Local energies of the spin-1 XXZ chain with rhombic anisotropy and a field along z

Each site n ∈ ℤ has a spin Sₙ of length 1 (ħ = 1), and

H = Σₙ [SˣₙSˣₙ₊₁ + SʸₙSʸₙ₊₁ + 0.25 SᶻₙSᶻₙ₊₁ − [(Sˣₙ)² − (Sʸₙ)²] − Sᶻₙ].

Bound the ground-state energy per site, e, by Barta's inequality with Jastrow functions.

Bounds are rounded outwards (lower ones down, upper ones and ⟨H⟩ up). Gaps come from the printed bounds.

Turning S₁, S₃, … by π about z leaves no positive off-diagonal element. The ground state is then nonnegative, so for any ψ > 0, e is an average of the local energy Hψ/ψ per site over configurations, and at least its minimum. For spins of length s and z component m, put ψ = φ Π √binomial(2s, s + m). A step from m to m ± 1 then contributes s ∓ m in place of a square root. In patterns, +, 0 and − are m = 1, 0 and −1.

For φ = 1 the local energy is −1.75 on the repeated pattern +, −1 on 0, 0.25 on −, −2 on +0, −3.25 on +−, −2.75 on ++− and −2.625 on +0+−, and a search of all patterns finds nothing lower than −3.25.

For φ = Πₙ u^((Sᶻₙ)²), lowering Sᶻₙ and raising Sᶻₙ₊₁ multiplies φ by u^(−2Sᶻₙ + 2Sᶻₙ₊₁ + 2); lowering Sᶻₙ twice, by 1 (with the values before the move).

pattern | local energy | at u = 10/7
+ | −1.75 | −1.7500
0 | −u² | −2.0408
− | 0.25 | 0.2500
+0 | −2 | −2.0000
+− | −1.25 − 2u⁻² | −2.2300
++− | −17/12 − (4/3)u⁻² | −2.0700
+0+− | −1.625 − u⁻² | −2.1150

Each piece of the local energy depends on at most two consecutive spins, so a configuration is a path through overlapping words, and the lowest is a cycle. The table shows a few, including the lowest from a search of them all, the pattern +−, so e ≥ −2.23.

For φ = Πₙ u^(Sᶻₙ) v^((Sᶻₙ)²) w^(SᶻₙSᶻₙ₊₁), lowering Sᶻₙ and raising Sᶻₙ₊₁ multiplies φ by v^(−2Sᶻₙ + 2Sᶻₙ₊₁ + 2) w^(−Sᶻₙ₋₁ + Sᶻₙ − Sᶻₙ₊₁ + Sᶻₙ₊₂ − 1); lowering Sᶻₙ twice, by u⁻² w^(−2Sᶻₙ₋₁ − 2Sᶻₙ₊₁).

pattern | local energy | at u = 4/3, v = 9/7, w = 8/9
+ | −0.75 − u⁻²w⁻⁴ | −1.6510
0 | −v²w⁻¹ | −1.8597
− | 1.25 − u²w⁻⁴ | −1.5977
+0 | −0.5 − 0.5u⁻² − w | −1.6701
++− | −5/12 − (2/3)u⁻² − (4/3)v⁻²w − (1/3)u²w⁴ | −1.8786
++−− | −0.5(u⁻² + u²) − v⁻²w⁻¹ | −1.8507
++000 | −0.35 − 0.4(u⁻²w⁻² + w⁻¹) − 0.2(v²w⁻² + v²) | −1.8338

With words of four spins, the search finds no cycle below the pattern ++−, so e ≥ −1.8786.

A matrix-product state of bond dimension 32 gives e ≤ −1.7528. Each row below optimizes one factor for every product of z components of its type. The factors printed above were simplified, so a row of the same type can do better. A gap is the distance to −1.7528 as a fraction of |e| ≈ 1.7528.

products | factors | e ≥ | gap | some lowest patterns | ⟨H⟩ in ψ | time
one site | 2 | −2.172 | 24% | 0, +− | −1.548 | 0.01 s
pairs, distance ≤ 1 | 3 | −1.858 | 6.0% | 0, ++−, ++−− | −1.7467 | 0.03 s
pairs, distance ≤ 2 | 4 | −1.840 | 5.0% | −, ++−, ++000 | −1.7471 | 0.01 s
pairs, distance ≤ 3 | 5 | −1.837 | 4.8% | −, ++−, +++−−−−− | −1.7468 | 0.07 s
pairs, distance ≤ 4 | 6 | −1.837 | 4.8% | −, +−, ++− | not computed | 0.5 s
degree ≤ 4, distance ≤ 2 | 14 | −1.780 | 1.6% | +, −, +00 | −1.7512 | 0.06 s
degree ≤ 4, distance ≤ 3 | 27 | −1.772 | 1.1% | +, ++−, +00 | −1.75241 | 0.5 s

So local energies and that state give −1.772 ≤ e ≤ −1.7528. The lower bound comes from the optimized factors of the row “degree ≤ 4, distance ≤ 3”, by a separate certificate that is not printed. For comparison, locally translation-invariant density matrices on four spins give e ≥ −1.7616 (0.05 s), a gap of 0.0088, which is 2.2 times narrower than the 0.0192 of local energies. Altogether, with those density matrices, −1.7616 ≤ e ≤ −1.7528.